NO¹⁴⁺ at a bond length of 0.4: a lower bound from the local energy, built term by term

An electron moves around two fixed nuclei on the z axis: A, of charge 8, at z = −0.2, and B, of charge 7, at z = 0.2. Its distances are a from A and b from B. E is the ground-state energy. In atomic units, without the constant Coulomb energy between A and B,
  H = −∇²/2 + V, with V = −8/a − 7/b.
A large variational calculation gives E ≈ −51.9251 (computed), and the continuum starts at 0. The task is to prove a lower bound without a basis set.

Use the prolate spheroidal coordinates λ = 5(a + b)/2 and μ = 5(a − b)/2, and let p = λ² − μ², so that λ ≥ 1, −1 ≤ μ ≤ 1 and V = 5μ/p − 75λ/p. The lowest state is unique and has no nodes, so it is a function of λ and μ. With Δ = ∇²,
  |∇λ|² = 25(λ² − 1)/p, |∇μ|² = 25(1 − μ²)/p, ∇λ·∇μ = 0, Δλ = 50λ/p, Δμ = −50μ/p.

The local energy of φ = exp(−S) is
  W = Hφ/φ = V + ΔS/2 − |∇S|²/2.
For any state ψ of this form, integration by parts gives ⟨ψ|H − W|ψ⟩ = ∫|∇ψ − ψ∇φ/φ|²/2 ≥ 0, so E ≥ inf W (Barta's inequality). Here S must be finite inside the region. It may have cusps, but no kink across a surface, which would add a delta function to W. W is concave in the coefficients of S, so optimizing them is a convex problem with one constraint for each configuration, and only a few constraints are active. Adding a multiple of f to S changes W at the rate Δf/2 − ∇S·∇f. It can raise the best bound by at most its coefficient times the sum of these rates, weighted by the active constraints' Lagrange multipliers. Limits are for ε → 0⁺. Where W diverges, the constraint is that its leading coefficient is not negative, and the rates are those of that coefficient. The rates use the printed coefficients. Multipliers and optimized values are only computed. The multipliers add up to 1, apart from those where W diverges, and negligible ones are left out. “Proved” means that W ≥ the bound, with its denominators cleared, was verified rigorously for all configurations by Bernstein subdivision. Proved bounds are rounded down, and the gaps and their percentages come from the bounds and E as printed.

Start with S = αλ + βμ, for which
  W = −25α²(λ² − 1)/(2p) − 25β²(1 − μ²)/(2p) + 25(α − 3)λ/p + 5(1 − 5β)μ/p.
With β = 0.2 and α = 3, E ≥ −113 is proved, which leaves a gap of 61 to the computed E.
At the optimum, the active constraints are:
  (1) λ = 2, μ = 1 (on the axis, 0.20 from B): W = −25α²/2 + 50α/3 − 25β/3 − 145/3, multiplier 1
  (2) λ = 1, μ = ε − 1 (at A): εW → 25α/2 + 25β/2 − 40, multiplier 2.7
  (3) λ = 1 + ε, μ = 1 (at B): εW → 25α/2 − 25β/2 − 35, multiplier 2
Constraint (1) lies on μ = 1, where
  W = −25α²/2 + 5(1 − 5β)/(λ² − 1) + 25(α − 3)λ/(λ² − 1).

Each new term comes from a scan of simple ones, with constants sized from the variational wave function. Every candidate in turn is added, with all the coefficients roughly optimized, and one is picked by how much of the gap it closes, with a penalty for a long Δf. The other candidates shown are sampled afterwards, favouring those that gain, but leaving out any that beat it or nearly tie. Pairs of the candidates shown are tried too, though some may be skipped. A pair is kept only if it looks clearly better than those tried that include the term picked and have no tiny coefficient. The search also tries dropping a term that it added earlier, or changing any constant in it. These tries are reported only when they are adopted.

Round 1. About 16 candidates are tried for a term γf, including these:
  f = λ², Δf = 50(3λ² − 1)/p. It makes ε²W → −50γ² at λ = 1/ε + 1, μ = 0, so γ = 0.
  f = λ/(2 + λ), Δf = (50λ/(2 + λ) + 50(1 − 2λ²)/(2 + λ)² + 50(λ³ − λ)/(2 + λ)³)/p.
  f = ln(3 + μ), Δf = (25(μ² − 1)/(3 + μ)² − 50μ/(3 + μ))/p.
  f = ln(λ² + μ²), Δf = 50(2 + λ² + μ²)/(λ² + μ²)².
With all the coefficients optimized again:
  f | rates at (1), (2), (3) | weighted sum | best γ | bound
  λ/(2 + λ) | −8.1, 2.8, 2.8 | 5.1 | no gain (meaning under about 1% of what is left to gain)
  ln(3 + μ) | −2.1, 6.3, −3.1 | 8.7 | 10 | −60
  ln(λ² + μ²) | −53, 0, 0 | −53 | no gain
Keep ln(3 + μ), so that S = αλ + βμ + γ ln(3 + μ).
With γ = 10, β = −3.33 and α = 2, E ≥ −59.9 is proved, which leaves a gap of 8.0.
At the optimum, the active constraints are:
  (1) λ = 1.28, μ = −0.75 (0.11 from A): multiplier 0.88
  (2) λ = 1.28, μ = 1 (on the axis, 0.056 from B): multiplier 0.12

Round 2. About 14 candidates are tried for a term δf, including these:
  f = μ³, Δf = 150(μ − 2μ³)/p.
  f = μ/(0.5 + λ), Δf = (−50μ/(0.5 + λ) − 50λμ/(0.5 + λ)² + 50μ(λ² − 1)/(0.5 + λ)³)/p.
  f = ln(0.5 + λ + μ), Δf = (50(λ − μ)/(0.5 + λ + μ) + 25(μ² − λ²)/(0.5 + λ + μ)²)/p.
  f = ln(λ² + μ²).
  f = λ/(2 + λ).
With all the coefficients optimized again:
  f | rates at (1), (2) | weighted sum | best δ | bound
  μ³ | −13, −120 | −26 | −0.25 | −55.1
  μ/(0.5 + λ) | 1.5, −18 | −0.84 | no gain
  ln(0.5 + λ + μ) | −5.8, −16 | −7.0 | −0.063 | −59.4
  ln(λ² + μ²) | −5.1, −32 | −8.3 | −0.17 | −58.8
  λ/(2 + λ) | −0.83, −1.4 | −0.90 | −0.69 | −59.2
Keep μ³, so that S = αλ + βμ + γ ln(3 + μ) + δμ³.
With δ = −0.25, γ = 11.5, β = −3.46 and α = 1.9, E ≥ −55.2 is proved, which leaves a gap of 3.3.
At the optimum, the active constraints are:
  (1) λ = 1.3, μ = −0.78 (0.10 from A): multiplier 0.54
  (2) λ = 1.3, μ = 0.72 (0.12 from B): multiplier 0.46

Round 3. Try other constants in the term ln(3 + μ), written as ln(1 + k + μ):
  k = 0.3: −62.1
  k = 1: −56.5
  k = 5: −54.4
  k = 10: −54.3
Keep k = 10, so that S = αλ + βμ + γ ln(11 + μ) + δμ³.
With δ = −0.13, γ = 160, β = −14.19 and α = 1.86, E ≥ −54.4 is proved, which leaves a gap of 2.5.
At the optimum, the active constraints are:
  (1) λ = 1.3, μ = −0.77 (0.11 from A): multiplier 0.53
  (2) λ = 1.3, μ = 0.71 (0.12 from B): multiplier 0.47

Round 4. About 13 candidates are tried for a term ηf, including these:
  f = λμ, Δf = 0.
  f = ln(0.5 + λ + μ).
  f = λ². It makes ε²W → −50η² at λ = 1/ε + 1, μ = 0, so η = 0.
  f = ln(1.2 + μ), Δf = (25(μ² − 1)/(1.2 + μ)² − 50μ/(1.2 + μ))/p.
  f = ln(λ² + μ²).
One more from the sample is left out, because its weighted sum of rates is unreliable.
With all the coefficients optimized again:
  f | rates at (1), (2) | weighted sum | best η | bound
  λμ | 7.8, −9.4 | −0.28 | no gain
  ln(0.5 + λ + μ) | −5.4, −4.8 | −5.1 | −0.051 | −54.12
  ln(1.2 + μ) | −11, −5.3 | −8.3 | −0.050 | −54.01
  ln(λ² + μ²) | −5.1, −5.4 | −5.2 | −0.14 | −53.54
Keep ln(λ² + μ²), so that S = αλ + βμ + γ ln(11 + μ) + δμ³ + η ln(λ² + μ²).
With η = −0.14, δ = −0.13, γ = 150, β = −13.28 and α = 2.02, E ≥ −53.62 is proved, which leaves a gap of 1.7.

So far, S = 2.02λ − 13.28μ + 150 ln(11 + μ) − 0.13μ³ − 0.14 ln(λ² + μ²)
gives E ≥ −53.62. The gap is 2.8% of the first one, and 3.3% of the binding energy. Optimized, all the terms give −53.54, and leaving out one that was added earlier would give:
  without ln(11 + μ): −112
  without μ³: −55.8

The search went further. Those steps are left out, as each gained little or was not proved, but they did lead to a better bound. The best one proved is E ≥ −53.4, which leaves a gap of 1.5, and comes from
  S = 2.05λ − 13.09μ + 148 ln(11 + μ) − 0.13μ³ − 0.15 ln(λ² + μ²) − 0.04 ln(0.5 + λ + μ).